An organic radical with 14 nuclei, in a field

An electron spin 1/2 has H = 30 Sᶻ + Σ A S·I (model values, MHz) with 6 × ¹H (I = 1/2, A = 12), 3 × ¹H (I = 1/2, A = 5), 2 × ¹H (I = 1/2, A = 2), 2 × ¹H (I = 1/2, A = −4) and 1 × ¹H (I = 1/2, A = −24). Bound the lowest energy E at M = Sᶻ + Σ Iᶻ = −9/2, 1/2 and 7/2.

Bounds are rounded outwards (lower ones down, upper ones up), and the pieces' minima and the coefficients in Hψ/ψ are rounded down. Gains and percentages come from the printed bounds.

A star of bonds has no sign problem, so by Perron–Frobenius each group's total spin K is maximal in the lowest state, K = (3, 3/2, 1, 1, 1/2). Give each a piece A S·K + βSᶻ − μm, with m = Sᶻ + Kᶻ. These sum to H − μM if Σβ = 30 + 4μ, and then E ≥ μM + the sum of their minima. Their lower Breit–Rabi levels are −A/4 − μm − ½√(A²(K+½)² + 2Aβm + β²), or AK/2 ± β/2 − μm in the stretched states m = ±(K+½). With μ = 0, β = (17, 9, 4, 0, 0) gives E ≥ −30.718 − 9.482 − 3.373 − 2.000 − 6.000 = −51.573 at every M.

Barta's bound is E ≥ min Hψ/ψ for any ψ > 0, with the off-diagonal elements made negative. View a group as 2K qubits with n up, and take ψ = Π zⁿ. To the diagonal energy, flip-flops add −Σ|A|z(2K − n)/2 with the electron up, and −Σ|A|n/(2z) with it down.

M = −9/2. The basis state Sᶻ = −1/2, Kᶻ = (0, −3/2, −1, −1, −1/2) gives E ≤ −(30 − 5×3/2 − 2×1 + 4×1 + 24×1/2)/2 = −18.25. With μ = −4 the minima are:
  A = 12, β = 22.9, at m = −3/2: −3 − 6 − ½√(42² − 824.4 + 22.9²) ≥ −28.132
  A = 5, β = 6.1, at m = −1: −1.25 − 4 − ½√(10² − 61 + 6.1²) ≥ −9.615
  A = 2, β = −1.3, at m = −3/2 (stretched): 1 + 0.65 − 6 ≥ −4.350
  A = −4, β = −6.7, at m = −1/2: 1 − 2 − ½√(6² − 26.8 + 6.7²) ≥ −4.678
  A = −24, β = −7, at m = −1 (stretched): −6 + 3.5 − 4 ≥ −6.500
So E ≥ −28.132 − 9.615 − 4.350 − 4.678 − 6.500 + 18 = −35.275. With z = (0.742, 0.216, 0.0764, 0.124, 0.854), Hψ/ψ is at least:
  electron up, Σn = 2: −38.979 + 10.452n₁ + 3.04n₂ + 1.076n₃ − 1.752n₄ − 1.752n₅, least at (0, 0, 0, 2, 0): −42.483
  electron down, Σn = 3: −0.25 − 14.087n₁ − 14.075n₂ − 14.09n₃ − 14.13n₄ − 2.052n₅, least at (0, 0, 1, 2, 0): −42.6
So E ≥ −42.6 by Barta. Diagonalizing 42 states certifies [−32.2575, −32.2574], with ⟨Kᶻ⟩ ≈ (−0.83, −1.28, −0.98, −0.94, −0.29).

M = 1/2. The basis state Sᶻ = −1/2, Kᶻ = (3, 1/2, −1, −1, −1/2) gives E ≤ −(30 + 12×3 + 5×1/2 − 2×1 + 4×1 + 24×1/2)/2 = −41.25. With μ = −1.8 the minima are:
  A = 12, β = 15.8, at m = 5/2: −3 + 4.5 − ½√(42² + 948 + 15.8²) ≥ −25.711
  A = 5, β = 11.4, at m = 0: −1.25 − ½√(10² + 11.4²) ≥ −8.833
  A = 2, β = 2.7, at m = −3/2 (stretched): 1 − 1.35 − 2.7 ≥ −3.050
  A = −4, β = −3.7, at m = −1/2: 1 − 0.9 − ½√(6² − 14.8 + 3.7²) ≥ −2.854
  A = −24, β = −3.4, at m = 0: 6 − ½√(24² + 3.4²) ≥ −6.120
So E ≥ −25.711 − 8.833 − 3.050 − 2.854 − 6.120 − 0.9 = −47.468. With z = (1.5, 2.1, 1, 1, 1), Hψ/ψ is at least:
  electron up, Σn = 7: −87.5 + 15n₁ + 7.75n₂ + 2n₃, least at (0, 2, 2, 2, 1): −68
  electron down, Σn = 8: −0.25 − 10n₁ − 3.691n₂ − 2n₃, least at (6, 2, 0, 0, 0): −67.632
So E ≥ −68 by Barta. Diagonalizing 137 states certifies [−45.328, −45.327], with ⟨Kᶻ⟩ ≈ (2.60, 0.67, −0.93, −0.97, −0.45).

M = 7/2. The basis state Sᶻ = −1/2, Kᶻ = (3, 3/2, 1, −1, −1/2) gives E ≤ −(30 + 12×3 + 5×3/2 + 2×1 + 4×1 + 24×1/2)/2 = −45.75. With μ = −0.7 the minima are:
  A = 12, β = 17.7, at m = 5/2: −3 + 1.75 − ½√(42² + 1062 + 17.7²) ≥ −29.265
  A = 5, β = 8.98, at m = 1: −1.25 + 0.7 − ½√(10² + 89.8 + 8.98²) ≥ −8.773
  A = 2, β = 3.62, at m = 1/2: −0.5 + 0.35 − ½√(3² + 7.24 + 3.62²) ≥ −2.859
  A = −4, β = −1.74, at m = −1/2: 1 − 0.35 − ½√(6² − 6.96 + 1.74²) ≥ −2.182
  A = −24, β = −1.36, at m = −1 (stretched): −6 + 0.68 − 0.7 ≥ −6.020
So E ≥ −29.265 − 8.773 − 2.859 − 2.182 − 6.020 − 2.45 = −51.549. With z = (2.7, 8, 21, 1, 1), Hψ/ψ is at least:
  electron up, Σn = 10: −214.95 + 22.2n₁ + 22.5n₂ + 22n₃, least at (5, 0, 2, 2, 1): −59.95
  electron down, Σn = 11: −0.25 − 8.223n₁ − 2.813n₂ − 1.048n₃, least at (6, 3, 2, 0, 0): −60.123
So E ≥ −60.123 by Barta. Diagonalizing 72 states certifies [−48.8078, −48.8077], with ⟨Kᶻ⟩ ≈ (2.93, 1.49, 1.00, −0.98, −0.47).

Each bound's distance from the upper end of E's enclosure, relative to that end's gain below the basis state. The last two bounds optimize a log ψ that is quadratic in the n's:
M | gain | pieces | Barta | quadratic, lower | quadratic, upper
−9/2 | 14.0074 | 22% | 74% | −32.357 (0.71%) | −32.2565 (<0.01%)
1/2 | 4.077 | 53% | 556% | −46.25 (23%) | −45.297 (0.74%)
7/2 | 3.0577 | 90% | 370% | −48.894 (2.8%) | −48.8066 (0.036%)